The 4fδ level of an electron and the charges 3 and −2 at R = 20 bohr

An electron in ℝ³ has H = −½Δ − 3/r_A + 2/r_B in atomic units, with A and B fixed 20 apart. In ξ = (r_A+r_B)/20 and η = (r_B−r_A)/20, 4fδ has axial angular momentum m = 2, no node in ξ and one node in η. We enclose the 4fδ eigenvalue E.

Bounds are rounded outwards (lower ones down, upper ones up). Gaps and percentages come from the printed numbers, unless stated otherwise.

At R = 0 the level is the 4f state of charge 1, at −1/32. At large R, 4fδ becomes A's n = 4 parabolic state with n₁ = 0, n₂ = 1, at −9/32. The multipole series −9/32 + 2/R + 4/R² − 16/R³ estimates −0.1733, without proof.

With E = −(1/200)p², 2r_Ar_B(H−E) splits into
X = −∂(ξ²−1)∂ + 4/(ξ²−1) + p²(ξ²−1) − 20ξ on ξ > 1 and Y = −∂(1−η²)∂ + 4/(1−η²) + p²(1−η²) − 100η on |η| < 1.
Let α be X's lowest eigenvalue, and β Y's second. Both grow with p, and they cancel at the p of 4fδ. So any p and λ with α ≥ λ ≥ −β prove E ≥ −(1/200)p², and the reverse inequalities prove the reverse.

For a lower bound take p = 5.95 and λ = 13.7, and put ν = 20/2p = 200/119 and x = 11.9(ξ−1). Expand in Laguerre functions, f = x e^(−x/2) Σ cₖLₖ⁽²⁾(x), whose squared norms go as the binomials C(k+2,2). X is the diagonal 23.8(k+3/2) − ν(ν−1) − 20, plus D†D with D = x d/dx + x/2 − 81/119, minus 23.8/(x+23.8). D†D is a sum of squares that link neighbouring k. The last term is −1 plus more squares, since f²x/(x+23.8) is the minimum of (f−d)² + xd²/23.8 over a second series d with coefficients dₖ. Dropping the squares that reach k ≥ 2 can only lower X − 13.7. It leaves a diagonal tail ≥ 47.4 and this form, exact in the proof and rounded here:
−0.1440c₀² + 70.97c₁² + (−0.3193c₀ + 3c₁)² + (c₀ − d₀)² + 3(c₁ − d₁)² + 0.1261(d₀ − d₁)².
Gaussian elimination, here and below on the exact form, gives the pivots 1.13 (d₀), 0.0699 (c₀), 2.93 (d₁), 62.8 (c₁). Each negative one counts an eigenvalue under λ, and with no negative pivot, α ≥ 13.7.

On series Σ (2l+1)uₗPₗ⁽²⁾(η) of associated Legendre functions, Y + 13.7 has the form Σ C(l+2,4)[(2l+1)(l²+l−86.3)uₗ² + 100(l+3)(uₗ−uₗ₊₁)² + 35.4025(l+3)(l+4)(uₗ−uₗ₊₂)²/(2l+3)]. Dropping the squares that reach l ≥ 13 leaves a tail ≥ 95.7 and this symmetric 11×11 band matrix:
l | diagonal | to l+1 | to l+2 | pivot
2 | 250.2 | −500 | −151.7 | 250
3 | 1726 | −3000 | −826.1 | 726
4 | 7405 | −10500 | −2703 | −7707
5 | 24513 | −28000 | −6863 | 49945
6 | 68260 | −63000 | −14869 | 58617
7 | 167459 | −126000 | −28863 | 91842
8 | 372468 | −231000 | −51650 | 146720
9 | 765849 | −396000 | −86787 | 238064
10 | 1.476×10⁶ | −643500 | −138670 | 436576
11 | 2.483×10⁶ | −1001000 | – | 898724
12 | 2.884×10⁶ | – | – | 1.07×10⁶
With one negative pivot, β ≥ −13.7 and E ≥ −(1/200)(5.95)² ≥ −0.1771.

For an upper bound keep every square, but set the coefficients with k ≥ 2 or l ≥ 13 to zero, which can only raise α and β. At p = 5.9, λ = 13.5 and ν = 100/59, X − 13.5 gives
−0.2778c₀² + 69.97c₁² + (−0.3051c₀ + 3c₁)² + 3(−1.305c₁)² + (c₀ − d₀)² + 3(c₁ − d₁)² + 0.1271(d₀ − d₁)² + 0.5085d₁²,
which is about −0.058 at (d₀, c₀, d₁, c₁) = (1, 1, 0, 0), so α < 13.5. Y + 13.5 gives Σ C(l+2,4)[(2l+1)(l²+l−86.5)uₗ² + 100(l+3)(uₗ−uₗ₊₁)² + 34.81(l+3)(l+4)(uₗ−uₗ₊₂)²/(2l+3)]:
l | diagonal | to l+1 | to l+2 | pivot
2 | 246.7 | −500 | −149.2 | 247
3 | 1705 | −3000 | −812.2 | 691
4 | 7330 | −10500 | −2658 | −8536
5 | 24308 | −28000 | −6748 | 47578
6 | 67783 | −63000 | −14620 | 56982
7 | 166483 | −126000 | −28380 | 88301
8 | 370641 | −231000 | −50786 | 135243
9 | 762660 | −396000 | −85334 | 186330
10 | 1.471×10⁶ | −643500 | −136349 | 110114
11 | 2.687×10⁶ | −1001000 | – | −4.27×10⁶
12 | 4.688×10⁶ | – | – | 5.53×10⁶
With 2 negative pivots, β < −13.5 and E < −0.1740.

Keeping N Laguerre and L Legendre terms, and tuning p, gives these bounds on E. The spreads are the distances between the two bounds on α, and on β, at the true p.
N | L | α spread | β spread | lower | upper | gap/(−E) | time
0 | 0 | – | – | −1.65 | none | – | 6 ms
2 | 3 | 0.002 | 114 | −1.11 | −0.02 | 620% | 10 ms
2 | 5 | 0.002 | 50 | −0.566 | −0.107 | 261% | 10 ms
2 | 7 | 0.002 | 17 | −0.253 | −0.158 | 54% | 9 ms
2 | 9 | 0.002 | 3 | −0.192 | −0.173 | 11% | 9 ms
2 | 11 | 0.002 | 0.1 | −0.17620 | −0.17569 | 0.29% | 9 ms
2 | 13 | 0.002 | 0.002 | −0.175771 | −0.175754 | 0.0097% | 9 ms
3 | 15 | 3×10⁻⁵ | 1×10⁻⁵ | −0.17575597 | −0.17575577 | 0.00011% | 10 ms
4 | 17 | 6×10⁻⁷ | 5×10⁻⁸ | −0.1757557995 | −0.1757557964 | 1.8×10⁻⁶% | 10 ms
The first row, with no squares, solves 6p + 10/p − 100/p² = 109. With long cuts but one whole group of squares omitted, the bound is −0.528 without 100(1−η) (200% too low), −0.371 without p²(1−η²) (111% too low), −0.17627 without the differences of the dₖ (0.29% too low) and −0.17618 without D†D (0.24% too low). The estimate −0.1733 was 1.4% too high.

Uncertified, the eigenfunctions of X and Y for 4fδ have ⟨ξ⟩ = 1.247, ⟨ξ²⟩ = 1.575, ⟨η⟩ = 0.703 and ⟨η²⟩ = 0.530. So ⟨1/r_A⟩ = (1/10)(1.247 + 0.703)/(1.575 − 0.530) = 0.187, ⟨1/r_B⟩ = (1/10)(1.247 − 0.703)/(1.575 − 0.530) = 0.0521. Their unrounded values give ⟨−½Δ⟩ = 0.280 and, by the virial theorem, dE/dR = −0.0052.

Stretching the pair in 4fδ, cuts that reach a gap of 0.01% before rounding give:
R | p | N | L | E
10 | 2.1 | 3 | 10 | [−0.090235, −0.090231]
20 | 5.9 | 2 | 13 | [−0.17578, −0.17575]
30 | 9.7 | 2 | 16 | [−0.21123, −0.21122]
50 | 17 | 2 | 20 | [−0.23986, −0.23983]
80 | 29 | 2 | 25 | [−0.25569, −0.25566]
150 | 55 | 2 | 35 | [−0.26776, −0.26774]